Certified bond orders and spin densities of a seven-site cluster with 10 bonds in the attractive Hubbard model

The seven sites have one orbital each, and the 10 bonds are 1–2–3–4–5, 1–5, 1–6, 1–7, 2–6, 3–6 and 3–7. The Hamiltonian is H = −t Σ hᵢⱼ + U Σ nᵢ↑nᵢ↓, where hᵢⱼ = Σσ (c†ᵢσ cⱼσ + h.c.) hops along a bond. Here t = 1 and U = −4, so energies are in units of t.

Consider the lowest state of this finite lattice model with five electrons and total spin S = Sᶻ = 1/2, or the equal mixture if there are several. We bound its expectation values of 12 local operators X, such as h₄₅, Sᶻ₁, n₇↑n₇↓ and S₄·S₅. A bond's order is ⟨hᵢⱼ⟩/2.

Bounds are rounded outwards (lower ones down, upper ones up, after a tiny safety margin that can shift even round values). Ratios and percentages come from the printed numbers.

The one-electron levels are −3.069, −1, −0.618, −0.278, 1, 1.618 and 2.346, so five free electrons leave an open shell, with one in the orbital at −0.618. Site by site, the frontier orbital is (0.60, 0, −0.60, −0.37, 0.37, 0, 0) at −0.618. A Lanczos vector of spin 1/2 over 735 determinants shows that the lowest doublet has ⟨H⟩ ≤ −13.7622, against −13.1105 for the best determinant found, a correlation energy of 0.6517. So that doublet's ⟨X⟩ lies between the least and greatest values over all moments that obey its ceiling on ⟨H⟩, make ⟨A†B⟩ a positive semidefinite matrix, and have ⟨A†Z⟩ = 0 for Z = Σnᵢ − 5 and the total Sᶻ − 1/2 and S⁺. They are also invariant under the four permutations of the sites that preserve H. A and B run over 1, cᵢσ, nᵢ, nᵢ↑nᵢ↓, cᵢ↑cᵢ↓ and the spins Sᵢ and the families below, together with adjoints, spin-rotated images and i ↔ j.

level | added | moments | ⟨H⟩ ≥ | room under the ceiling | room/correlation energy | seconds for all X
1 | nᵢ↓cᵢ↑ on the 7 sites | 187 | −14.6805 | 0.9183 | 141% | 1.9
2 | c†ⱼ↓cᵢ↑cᵢ↓ on the 10 bonds; nᵢcⱼ↑ on the 10 bonds | 759 | −14.0677 | 0.3055 | 47% | 17
3 | c†ᵢσ cⱼσ′ and cᵢσ cⱼσ′ on the 10 bonds; c†ₖ↓cᵢ↑cᵢ↓ on the 11 pairs i, k two bonds apart; nᵢcₖ↑ on the 11 pairs i, k two bonds apart | 1656 | −13.8734 | 0.1112 | 17% | 140
4 | stationarity conditions, ⟨[H, A†B]⟩ = 0, true of any eigenstate, for A and B of the form cᵢ↑ or nᵢ↓cᵢ↑ | 1686 | −13.8722 | 0.1100 | 17% | 150

Each end of each interval on ⟨X⟩ has its own verified certificate.

X | free electrons | level 1 | level 2 | level 3 | level 4 | symmetry-averaged trial state
h₁₂ | 0.812 | [0.22, 0.98] | [0.48, 0.92] | [0.597, 0.877] | [0.631, 0.841] | 0.800
h₁₅ | 0.853 | [−0.01, 1.55] | [0.37, 1.30] | [0.541, 1.145] | [0.585, 1.100] | 0.723
h₁₇ | 0.548 | [−0.14, 1.24] | [0.11, 0.96] | [0.212, 0.749] | [0.332, 0.668] | 0.431
h₂₆ | 1.185 | [−0.10, 1.77] | [0.38, 1.46] | [0.614, 1.268] | [0.708, 1.153] | 0.977
h₄₅ | 1.520 | [−0.39, 1.87] | [0.16, 1.64] | [0.489, 1.481] | [0.540, 1.354] | 1.249
h₄₅ − h₁₇ | 0.972 | [−1.30, 1.61] | [−0.54, 1.27] | [−0.074, 1.119] | [0.002, 0.947] | 0.818
Sᶻ₁ | 0.181 | [−0.08, 0.27] | [−0.01, 0.21] | [0.033, 0.182] | [0.051, 0.152] | 0.136
Sᶻ₇ | 0.000 | [−0.13, 0.38] | [−0.08, 0.23] | [−0.034, 0.126] | [−0.010, 0.111] | 0.006
n₄↑n₄↓ | 0.264 | [−0.01, 0.67] | [0.10, 0.53] | [0.201, 0.465] | [0.210, 0.448] | 0.410
n₇↑n₇↓ | 0.008 | [−0.01, 0.93] | [−0.01, 0.54] | [−0.001, 0.262] | [0.000, 0.253] | 0.017
S₁·S₇ | −0.028 | [−0.26, 0.24] | [−0.20, 0.20] | [−0.081, 0.027] | [−0.063, 0.016] | −0.017
S₄·S₅ | −0.209 | [−0.32, 0.33] | [−0.24, 0.24] | [−0.153, 0.033] | [−0.121, 0.011] | −0.077

Level 3 proves that the interaction raises ⟨S₄·S₅⟩. Level 4 proves that ⟨h₄₅⟩ > ⟨h₁₇⟩. Subtracting level 4's intervals of h₄₅ and h₁₇ would give [−0.128, 1.022], 1.22 times as wide as bounding the difference itself. Stationarity narrows the intervals by 4% for n₇↑n₇↓ up to 37% for h₁₇.

A worse trial state raises the ceiling. At level 3 the interval for h₁₇ then grows like this:

ceiling raised by | room | interval | width/√room
0 | 0.1112 | [0.212, 0.749] | 1.6
0.1 | 0.2112 | [0.124, 0.849] | 1.6
0.3 | 0.4112 | [0.003, 0.983] | 1.5
2 | 2.1112 | [−0.527, 1.382] | 1.3

From the first row to the third, the width goes as the room to the power 0.46, near the ½ expected if the least energy at fixed ⟨X⟩ is quadratic in ⟨X⟩.